Moment hierarchy for the spin-1/2 Heisenberg model on the trellis lattice, J = (0.6, 1, 0.6)

Spins 1/2 sit on the infinite trellis lattice (3³.4²). Its 2D cell has two sites (A1, A2), and A1(1,0) is A1 shifted by (1,0) cells. Each cell's five bonds form three symmetry classes:
class 1, J₁ = 0.6: A1–A1(1,0), A2–A2(1,0) (making chains)
class 2, J₂ = 1: A1–A2, A1–A2(1,0) (making chains)
class 3, J₃ = 0.6: A1–A2(0,1) (making dimers)
H = Σ J Sᵢ·Sⱼ counts each bond once, with ħ = 1. Bound the ground-state energy per site, e.

Bounds and proved ranges are rounded outwards (lower ends down, upper ends up). Gaps and percentages come from the printed numbers.

Let c₁, c₂, c₃ be the means of ⟨S·S⟩ over each class. Then e = 0.6 c₁ + c₂ + 0.3 c₃. Squares give a first bound. Their four-spin terms cancel by S×S = iS, and an unbonded pair is given its extreme S·S.
Let S be A1's spin, and L₁ the sum over A1(1,0), A1(−1,0), L₂ the sum over A2, A2(1,0) and L₃ the spin of A2(0,1). For U = −2.08 S − 0.22 L₁ − 0.5 L₂ − 0.32 L₃ + iS×(0.43 L₁ + L₂ + 0.63 L₃) and V = 1.04 + S·(0.43 L₁ + L₂ + 0.63 L₃),
  0 ≤ U†·U + V² = 4.3264 + 3.2243 S·L₁ + 6.32 S·L₂ + 4.4623 S·L₃ + 0.187075 L₁² + 0.865 L₁·L₂ + 0.54715 L₁·L₃ + L₂² + 1.265 L₂·L₃ + 0.400075 L₃².
On average S·L₁ = 2c₁, S·L₂ = 2c₂, S·L₃ = c₃, L₁² ≤ 2, L₁·L₂ ≤ 0.5 + 2c₂, L₁·L₃ ≤ 0.5, L₂² = 1.5 + 2c₁, L₂·L₃ ≤ 0.5 and L₃² = 0.75, so 8.4486 c₁ + 14.37 c₂ + 4.4623 c₃ ≥ −1254269/160000.
Multiplying by 0.06959 gives e ≥ −0.54553 + R, with the remainder R = 0.01207 c₁ − 0.000009 c₂ − 0.01054 c₃ (rounded away from zero). Since c₁ ≥ −3/4, c₂ ≤ 1/4 and c₃ ≤ 1/4, R ≥ −0.01169. So e ≥ −0.5573.

Any state bounds e from above. These repeat a unit along the given cell vectors, perhaps with commuting or disjoint gates on top, so that interval arithmetic can evaluate them on the infinite lattice.
optimized unit | repeated by | e ≤
22 unentangled spins | (5,1) (1,−2) | −0.2770
twelve spins with 30 commuting gates exp(−iθSᶻSᶻ), one a bond, in local axes | (3,0) (1,−2) | −0.3772
one 12-site cluster | (3,0) (1,−2) | −0.3887
one 12-site cluster joined by two 4-site gates | (3,0) (1,−2) | −0.3910

The matrix ⟨P†Q⟩ over any list of operators is positive semidefinite in every state. A ground state averaged over symmetries keeps its energy, so entries can be equated under translations and 4 point operations, and many vanish or coincide by spin symmetries and time reversal. Optimizing over the remaining entries, or moments, is a semidefinite program, whose dual certificate is verified in interval arithmetic. The list is centred on A1, with 1 included, and reach is the sum of an operator's sites' distances from the centre, in bonds. For example, with A1, A1(1,0), A2 as sites 0 to 2, the matrix's real part, summed over components, includes
P \ Q | S₀ | S₁ | S₂ | iS₀×S₁ | iS₀×S₂
S₀ | 3/4 | c₁ | c₂ | −c₁ | −c₂
S₁ | c₁ | 3/4 | ⟨S₁·S₂⟩ | c₁ | 0
S₂ | c₂ | ⟨S₁·S₂⟩ | 3/4 | 0 | c₂
iS₀×S₁ | −c₁ | c₁ | 0 | 3/8 − (1/2)c₁ | (1/2)⟨S₁·S₂⟩
iS₀×S₂ | −c₂ | 0 | c₂ | (1/2)⟨S₁·S₂⟩ | 3/8 − (1/2)c₂

rung | operators added (how many) | moments | e ≥ | relative gap to −0.3910 | uncertified c₁, c₂, c₃ | seconds
1 | Sᵢ to reach 1 (6) | 7 | −0.8313 | 113% | −0.49, −0.31, −0.75 | <0.1
2 | Sᵢ to reach 4 (51) | 74 | −0.8313 | 113% | −0.49, −0.31, −0.75 | <0.1
3 | Sᵢ·Sⱼ on bonds to reach 4 (28) | 138 | −0.5886 | 51% | −0.32, −0.22, −0.61 | <0.1
4 | Sᵢ×Sⱼ on bonds to reach 5 (52) | 392 | −0.4719 | 21% | −0.11, −0.31, −0.32 | 0.3
5 | rank-2 SᵢSⱼ on bonds to reach 4 (28) | 392 | −0.4718 | 21% | −0.11, −0.30, −0.33 | 0.3
6 | products of spins two steps apart to reach 3 (87) | 1026 | −0.4625 | 18% | −0.14, −0.27, −0.37 | 1
7 | three-spin products to reach 2 (40) | 1357 | −0.4467 | 14% | −0.17, −0.23, −0.37 | 3
8 | Sᵢ·Sⱼ on bonds to reach 8 (106); Sᵢ×Sⱼ on bonds to reach 6 (61); rank-2 SᵢSⱼ on bonds to reach 6 (61); products of spins two steps apart to reach 5 (252); three-spin products to reach 5 (240) | 6975 | −0.4373 | 12% | −0.16, −0.23, −0.36 | 120
Rank 2 is the symmetric traceless part of the tensor product, and pairs two steps apart get all three products. Three-spin products live on connected triples, as Sᵢ(Sⱼ·Sₖ) and Sᵢ·(Sⱼ×Sₖ). The levels of a two-arm star require c₂ + c₃ ≥ −1, but rungs 1 and 2 have −1.06 and −1.06. Rung 3 has −0.83.

Starting from rung 7's −0.4467, each group of operators is either dropped or extended by one shell, and the extensions' gains were used to choose rung 8:
operators | e ≥ if dropped | next reach (how many) | moments | e ≥ if extended
Sᵢ | −0.4561 | 5 (76) | 1698 | −0.4465
Sᵢ·Sⱼ on bonds | −0.4471 | 5 (52) | 1506 | −0.4463
Sᵢ×Sⱼ on bonds | −0.4577 | 6 (61) | 1468 | −0.4465
rank-2 SᵢSⱼ on bonds | −0.4467 | 5 (52) | 1506 | −0.4467
products of spins two steps apart | −0.4503 | 4 (186) | 2115 | −0.4454
three-spin products | −0.4625 | 3 (104) | 1647 | −0.4418
Dropping three-spin products costs most, 0.0158 or 28% of that rung's gap. Of the extensions that were run, that of three-spin products gains most, 0.0049 or 8.8% of that rung's gap. Adding Sᵢ·Sⱼ on bonds gained 0.2427 at first, but only 0.0004 of that is lost by dropping them now.

Rung 8 raises the −0.5573 worked out above to −0.4373, with a separate certificate that isn't printed. So −0.4373 ≤ e ≤ −0.3910, which is 0.1140 to 0.1603 below the unentangled state's −0.2770. Diagonalizing 20 sites with periods (5,0) (1,−2) gives an uncertified −0.4426, which the lower bound rules out for the infinite lattice. Minimizing and maximizing a mean under rung 7 and e ≤ −0.3910 bounds it too.
symmetry-averaged mean | rung 8, uncertified | best trial state | proved range
c₁ | −0.162 | −0.110 | −0.416 to 0.185
c₂ | −0.233 | −0.302 | −0.440 to −0.041
c₃ | −0.356 | −0.076 | −0.622 to −0.019
S·S on A1–A2(1,1) (2 steps) | 0.086 | not run | −0.210 to 0.236
S·S on A1–A2(−1,0) (2 steps) | 0.149 | not run | −0.178 to 0.248
S·S on A1–A2(2,1) (3 steps) | 0.052 | not run | ≥ −0.362
S·S on A1–A1(1,1) (3 steps) | −0.134 | not run | not run
S·S on A1–A1(2,1) (4 steps) | 0.073 | not run | not run

At other values of the spin S, rung 7 and a state with commuting gates, its repeating unit and angles chosen afresh for each row, give these bounds, beside the rung's uncertified means, all divided by S²:
S | e/S² ≥ | e/S² ≤ | relative gap | c₁ | c₂ | c₃ | S·S on A1–A2(1,1)
1 | −1.4401 | −1.3014 | 11% | −0.66 | −0.68 | −1.21 | 0.52
3/2 | −1.3207 | −1.2334 | 7.1% | −0.67 | −0.58 | −1.14 | 0.57
2 | −1.2638 | −1.1997 | 5.3% | −0.67 | −0.53 | −1.10 | 0.59
5/2 | −1.2306 | −1.1796 | 4.3% | −0.67 | −0.51 | −1.08 | 0.60
3 | −1.2090 | −1.1662 | 3.7% | −0.67 | −0.49 | −1.07 | 0.61